Building Bazley's bound for ¹A₁, ³B₂ and ¹B₂ in He₃⁴⁺ (isosceles triangle with apex angle 90°, R = 2 bohr)

Two electrons move in the continuum around fixed nuclei: He(1) and He(3) are each a distance R from He(2), at an angle of 90°, where R = 2. In atomic units Ĥ = h₁ + h₂ + 1/r₁₂, with h = −∇²/2 − 2/r_He(1) − 2/r_He(2) − 2/r_He(3). Energies omit the nuclear repulsion, 2·4/2 + 4/2.828 ≈ 5.414. The point group is C2v, with He(1) at (0, 1.41, −0.47), He(2) at (0, 0, 0.94) and He(3) at (0, −1.41, −0.47). In each of the sectors ¹A₁ (totally symmetric), ³B₂ (transforming like y) and ¹B₂, the levels are E₀ ≤ E₁ ≤ …, with each multiplet counted once. Which configurations carry the lower bound on E₀?

Bounds are rounded outwards (lower ones down, upper ones up). Gaps and percentages come from the printed numbers.

The states of h below −1.43 are counted by the eigenvalues above 1 of its Birman–Schwinger kernel. Expanding that in 1518 Sturmians, with a bound on the rest, shows that eigenvalue number 13 is at most 0.962, so there are only 12: 6×a₁ + 3×b₂ + 2×b₁ + a₂. Gaussian orbitals |i⟩ approximate those, and 3×b₂ + 2×b₁ + 4×a₁ + a₂ more, marked °, allow for correlation. Bounds on their residuals prove h ≥ Σ eᵢ|i⟩⟨i| − 1.43(1 − P), where P projects on all 22. These are the main ones used below, with their radius about the centre of charge, their mean inverse distance from each kind of centre (which shows where they sit) and their e:

orbital | √⟨r²⟩ | ⟨1/r_He(1)⟩ | ⟨1/r_He(2)⟩ | e
1a₁ | 1.25 | 0.71 | 1.51 | −4.169
1b₂ | 1.63 | 1.21 | 0.53 | −3.677
2a₁ | 1.55 | 0.99 | 1.12 | −3.545
3a₁ | 1.8 | 0.65 | 0.58 | −2.185
2b₂ | 2.0 | 0.55 | 0.68 | −1.994
4a₁ | 2.5 | 0.45 | 0.51 | −1.821
3b₂ | 3.1 | 0.47 | 0.37 | −1.567
7a₁° | 2.3 | 0.76 | 0.78 | −1.170
5b₂° | 2.4 | 0.62 | 0.62 | −0.928
9a₁° | 2.6 | 0.69 | 0.64 | −0.825
6b₂° | 2.8 | 0.72 | 0.44 | −0.659

Without repulsion a configuration has its bare energy, the sum of its e. A state with an electron outside P is only known to lie above −4.169 − 1.43 = −5.599, a ceiling on every bound from these orbitals. Bazley's projection restores part of the repulsion: by Cauchy–Schwarz, 1/r₁₂ is at least the operator that is (Q r₁₂ Q)⁻¹ on a set Q of configurations and 0 elsewhere, so that replacement lowers every level. A bound is set either by an eigenvalue of the matrix inside Q or by something left outside. Q starts from the lowest configuration. Each later step adds the lowest one outside if that holds the bound down, and otherwise the one that gains most at that step. The first few give a certificate: with their bare energies D on a diagonal and a rounded matrix M ≥ Q r₁₂ Q, completing squares in D + M⁻¹ − x leaves as many negative ones as there are eigenvalues below x. That is done with the exact M⁻¹ and shown rounded, without terms under 0.0005, and rounding M and x can leave it a little below the table's row for the same configurations. The conclusions use each table's last row, and not these short certificates.

¹A₁ has 10·11/2 (a₁⊗a₁) + 6·7/2 (b₂⊗b₂) + 4·5/2 (b₁⊗b₁) + 2·3/2 (a₂⊗a₂) = 89 configurations. From above, 256 correlated Gaussians give −7.5935, which leaves 0.7445 to recover from bare (1a₁)².

added to Q | its bare energy | bound set by | E₀ ≥ | recovered
(1a₁)² | −4.169 − 4.169 = −8.338 | 1a₁ 2a₁ | −7.714 | 83.8%
1a₁ 2a₁ | −4.169 − 3.545 = −7.714 | Q's matrix | −7.671 | 89.6%
1a₁ 4a₁ | −4.169 − 1.821 = −5.990 | Q's matrix | −7.662 | 90.8%
(2a₁)² | −3.545 − 3.545 = −7.090 | Q's matrix | −7.654 | 91.9%
(1b₂)² | −3.677 − 3.677 = −7.354 | Q's matrix | −7.644 | 93.2%
1a₁ 9a₁° | −4.169 − 0.825 = −4.994 | Q's matrix | −7.638 | 94.0%
1a₁ 3a₁ | −4.169 − 2.185 = −6.354 | Q's matrix | −7.635 | 94.4%
all 89 |  | Q's matrix | −7.615 | 97.1%

For the first three, with x = −7.663:

rows of M | rows of M⁻¹, to four decimals | diagonal of D + M⁻¹ − x
1.491  −0.404  −0.253 | 0.7324  0.1881  0.0632 | 0.0574
−0.404  1.537  0.108 | 0.1881  0.7008  −0.0108 | 0.6498
−0.253  0.108  2.610 | 0.0632  −0.0108  0.3897 | 2.0627

The quadratic form is about 2.063(v₃ + 0.031v₁ − 0.005v₂)² + 0.650(v₂ + 0.290v₁)² + 0.0008v₁². Outside Q nothing is below (1b₂)² at −7.354, so E₀ ≥ −7.663, against the table's −7.662.

³B₂ has 10·6 (a₁⊗b₂) + 4·2 (b₁⊗a₂) = 68 configurations. From above, 256 correlated Gaussians give −7.3756, which leaves 0.4704 to recover from bare 1a₁ 1b₂.

added to Q | its bare energy | bound set by | E₀ ≥ | recovered
1a₁ 1b₂ | −4.169 − 3.677 = −7.846 | Q's matrix | −7.409 | 92.9%
1b₂ 3a₁ | −3.677 − 2.185 = −5.862 | Q's matrix | −7.401 | 94.6%
1a₁ 3b₂ | −4.169 − 1.567 = −5.736 | Q's matrix | −7.399 | 95.0%
1a₁ 6b₂° | −4.169 − 0.659 = −4.828 | Q's matrix | −7.395 | 95.9%
2a₁ 2b₂ | −3.545 − 1.994 = −5.539 | Q's matrix | −7.393 | 96.3%
1b₂ 2a₁ | −3.677 − 3.545 = −7.222 | Q's matrix | −7.390 | 96.9%
1b₂ 7a₁° | −3.677 − 1.170 = −4.847 | Q's matrix | −7.389 | 97.2%
all 68 |  | Q's matrix | −7.381 | 98.9%

For the first three, with x = −7.401:

rows of M | rows of M⁻¹, to four decimals | diagonal of D + M⁻¹ − x
2.30  −0.35  −0.26 | 0.4484  0.0648  0.0330 | 0.0034
−0.35  2.33  0.18 | 0.0648  0.4404  −0.0196 | 1.9794
−0.26  0.18  3.18 | 0.0330  −0.0196  0.3183 | 1.9833

The quadratic form is about 1.983(v₃ + 0.017v₁ − 0.010v₂)² + 1.979(v₂ + 0.033v₁)² + 0.0007v₁². Outside Q nothing is below 1b₂ 2a₁ at −7.222, so E₀ ≥ −7.401, against the table's −7.399.

¹B₂ has 10·6 (a₁⊗b₂) + 4·2 (b₁⊗a₂) = 68 configurations. From above, 256 correlated Gaussians give −7.1993, which leaves 0.6467 to recover from bare 1a₁ 1b₂.

added to Q | its bare energy | bound set by | E₀ ≥ | recovered
1a₁ 1b₂ | −4.169 − 3.677 = −7.846 | Q's matrix | −7.256 | 91.2%
1a₁ 3b₂ | −4.169 − 1.567 = −5.736 | Q's matrix | −7.248 | 92.5%
1a₁ 6b₂° | −4.169 − 0.659 = −4.828 | Q's matrix | −7.241 | 93.6%
1a₁ 2b₂ | −4.169 − 1.994 = −6.163 | Q's matrix | −7.236 | 94.3%
1b₂ 4a₁ | −3.677 − 1.821 = −5.498 | Q's matrix | −7.230 | 95.3%
1b₂ 9a₁° | −3.677 − 0.825 = −4.502 | Q's matrix | −7.226 | 95.9%
1a₁ 5b₂° | −4.169 − 0.928 = −5.097 | Q's matrix | −7.224 | 96.2%
all 68 |  | Q's matrix | −7.215 | 97.6%

For the first three, with x = −7.242:

rows of M | rows of M⁻¹, to four decimals | diagonal of D + M⁻¹ − x
1.694  −0.295  −0.188 | 0.6090  0.0701  0.0585 | 0.0050
−0.295  3.150  −0.702 | 0.0701  0.3443  0.0910 | 1.8503
−0.188  −0.702  2.800 | 0.0585  0.0910  0.3839 | 2.7979

The quadratic form is about 2.798(v₃ + 0.021v₁ + 0.033v₂)² + 1.847(v₂ + 0.037v₁)² + 0.0013v₁². Outside Q nothing is below 1b₂ 2a₁ at −7.222, so E₀ ≥ −7.242, against the table's −7.241.

Taking out of the full Q every configuration with an orbital of one symmetry lowers the bounds by:

orbitals | ¹A₁ | ³B₂ | ¹B₂
a₁ | 0.723 (to bare (1a₁)²) | 0.465 (to bare 1a₁ 1b₂) | 0.631 (to bare 1a₁ 1b₂)
b₂ | 0.015 | 0.465 (to bare 1a₁ 1b₂) | 0.631 (to bare 1a₁ 1b₂)
b₁ | 0.005 | 0.001 | 0.003
a₂ | under 0.001 | 0.001 | 0.003

The full bounds took 14 s. In the vector that attains each (uncertified), the slack comes from the projected repulsion and from replacing h by e. Those two parts reach from the unrounded bound up to that vector's own true energy, and so need not add up to the gap to the Gaussians' upper bound. That gap is also given relative to the ionization energy (the ion's ground energy, from a separate trial function, less this level's upper bound: −4.168 + 7.593 = 3.425 for ¹A₁, −4.168 + 7.375 = 3.207 for ³B₂, −4.168 + 7.199 = 3.031 for ¹B₂).

sector | leading weights | true − projected repulsion | ⟨h₁ + h₂⟩ − bare | gap
¹A₁ | (1a₁)² 0.869, 1a₁ 2a₁ 0.088, (1b₂)² 0.026 | 0.6408 − 0.6167 = 0.0241 | 0.0024 | 0.0215 (0.63%)
³B₂ | 1a₁ 1b₂ 0.985, 1b₂ 2a₁ 0.011, 1b₂ 3a₁ 0.0013 | 0.4545 − 0.4513 = 0.0032 | 0.0022 | 0.0054 (0.17%)
¹B₂ | 1a₁ 1b₂ 0.909, 1b₂ 2a₁ 0.084, 1a₁ 2b₂ 0.0023 | 0.5806 − 0.5650 = 0.0156 | 0.0027 | 0.0157 (0.52%)